The dipole moment μ_z of N,N-dimethylaniline from density matrices under an energy cap

N,N-Dimethylaniline, C₈H₁₁N, has the SMILES CN(C)c1ccccc1, whose order numbers its heavy atoms. Its heavy atoms are held planar, with these (x, y, z) in Å and their images under x → −x and y → −y: C1 (0, 1.26, −2.05), N2 (0, 0, −1.32), C4 (0, 0, 0.06), C5 (0, 1.21, 0.80), C6 (0, 1.20, 2.19), C7 (0, 0, 2.91), H on C1 (−0.89, 1.86, −1.82), H on C1 (0, 1.05, −3.12). The other hydrogens lie on the outer bisectors, with C–H = 1.09 Å. π means odd in x. Ĥ is the Coulomb Hamiltonian of 8 of its 12 valence π electrons (58 electrons in all are frozen) in 8 orbitals: π₃² π₄² π₅² π₆² of Hartree–Fock (RHF) in 6-31G, and the lowest 4 of the 5 virtual π combinations closest to the STO-3G space. Its rounded integrals define a finite-basis problem, not the continuum one. Energies are in mEh, with totals counted from E(RHF) = −363.640 Eh. The Fock levels are π₃ −495 (19% on C4), π₄ −400 (33% on N2), π₅ −328 (26% each on C5 and C9), π₆ −268 (27% on N2), π₇ 247 (26% each on C6 and C8), π₈ 254 (36% on C4), π₉ 470 and π₁₀ 652 (53% on H). Percentages are uncertified weights of orbitals on atoms (all H together) and, below, of vectors in excitations i → a of the RHF determinant (only the largest are listed).

ψ is the lowest of 900 ¹A₁ states (in C₂v), and A is the dipole moment μ_z, Σqz over all charges q, about the centre of nuclear charge (in D). Operators are projected on these states. Enclose ⟨A⟩ in ψ by semidefinite programs over the 583 elements of the one- and two-electron density matrices, given the electron number N, the spin S and an upper bound U on the energy. Bounds are rounded outwards. Widths are taken from the printed bounds; other table entries, intermediate steps and diagnostics use unrounded values.

The one-electron matrix of A has the rounded eigenvalues −12.8, −9.3 (×2), −2.6, −2.4, 1.5, 8.5, 10.5, and the frozen electrons add 17.6. Filling the unrounded ones from either end with 4 pairs gives A₋ = −51 ≤ A ≤ A₊ = 54. Shell by shell, RHF gives 17.614 (frozen electrons) − 2×3.012 (π₃) + 2×0.748 (π₄) − 2×5.777 (π₅) − 2×1.696 (π₆) ≈ −1.86. Every state has ⟨O†O⟩ ≥ 0 for O ~ aa (D), a†a† (Q) and a†a (G), and ⟨O†O + OO†⟩ ≥ 0 for aaa (T1) and a†aa (T2). For O ~ a†a that keep its spin and spatial symmetry, the eigenstate ψ also obeys 13 Brillouin equations ⟨[Ĥ, O]⟩ = 0 (B) and, being the lowest, stability, ⟨[O†, [Ĥ, O]]⟩ ≥ 0 (St). So ⟨A⟩ lies between the extremes of A over all density matrices that pass these tests and have ⟨Ĥ⟩ ≤ U; no gap is needed. With U = −66.49, from full CI, verified dual solutions give these intervals, whose widths are in units of 0.126, the distance from RHF's −1.860 to the uncertified true −1.734:
conditions | largest block | seconds | energy ≥ | ⟨A⟩ | width
D and occupations ≤ 2 | 21 | 0.95 | −1824 | [−48, 32] | 630
DQ | 21 | 1.2 | −285 | [−13, 6] | 150
DQG | 34 | 2.8 | −79 | [−4.2, 0.4] | 37
DQG + B | 34 | 2.7 | −79 | [−2.9, −0.9] | 16
DQG + T1 + T2 | 260 | 95 | −66.90 | [−2.16, −1.32] | 6.7
DQG + T1 + T2 + B | 260 | 110 | −66.90 | [−1.89, −1.60] | 2.3

B removes 57% of the DQG width. It cannot raise the energy bound, since the relaxed set is closed under orbital rotations. T1 and T2 take the distance from that bound to U from 12.51 to 0.41, for which a square-root law predicts a width of 4.6×√(0.41/12.51) ≈ 0.83; it is 0.84. Keeping occupations between 0 and 2, DQG + B gives [−3.2, −0.6] without D, [−3.8, −0.7] without Q and [−12, 5] without G.

On states of this N and S, with the squares O†O sorted by O's spin, the DQG certificates read, with rounded multipliers, A + 4.2 ⪰ 0.107(U − Ĥ) + squares, whose mean in ψ includes 40% from singlet G, 27% from triplet G and 13% from singlet Q; and 0.4 − A ⪰ 0.0905(U − Ĥ) + squares, whose mean in ψ includes 42% from singlet G, 32% from triplet G and 13% from singlet D. DQG's extreme one-electron density matrices (uncertified) differ most in:
element | of A | at the minimum | in ψ | at the maximum
π₆–π₈ | 4.2 | −0.157 | 0.025 | 0.183
π₅–π₇ | 3.3 | −0.103 | −0.019 | 0.087
π₄–π₈ | 0.2 | 0.060 | 0.012 | 0.003
π₄–π₉ | 0.5 | −0.021 | −2×10⁻⁵ | 0.023
The minimum has |⟨[Ĥ, O]⟩| = 160 for the rotation of π₆ into π₈, and a violated doublet T2 condition, led by a†(π₅) a(π₅) a(π₇). The maximum has |⟨[Ĥ, O]⟩| = 160 for the rotation of π₆ into π₈, and a violated doublet T2 condition, led by a†(π₅) a(π₃) a(π₈).

Looser caps give these intervals, beside the extremes over genuine states under the same cap:
cap U | all ¹A₁ states (uncertified) | DQG | DQG + B | DQG + B + St
none | – | [−51, 54] | [−50, 53] | [−30, 29]
0 (RHF) | [−8, 3] | [−9, 4] | [−5.5, 0.7] | [−5.5, 0.7]
−62.4 (CISD) | [−3.1, −0.4] | [−4.6, 0.8] | [−3.1, −0.8] | [−3.1, −0.8]
−66.49 (full CI) | [−1.80, −1.67] | [−4.2, 0.4] | [−2.9, −0.9] | [−2.9, −0.9]

Under the RHF cap, DQG + B gives a narrower interval than perfect knowledge of which density matrices belong to states would. With no cap, B and St leave 56% of DQG's interval, and B alone 98%. Every interval contains the RHF value, −1.8604, so the direction of the correlation shift is not decided. ⟨A⟩ is negative, as DQG + B is the first to prove.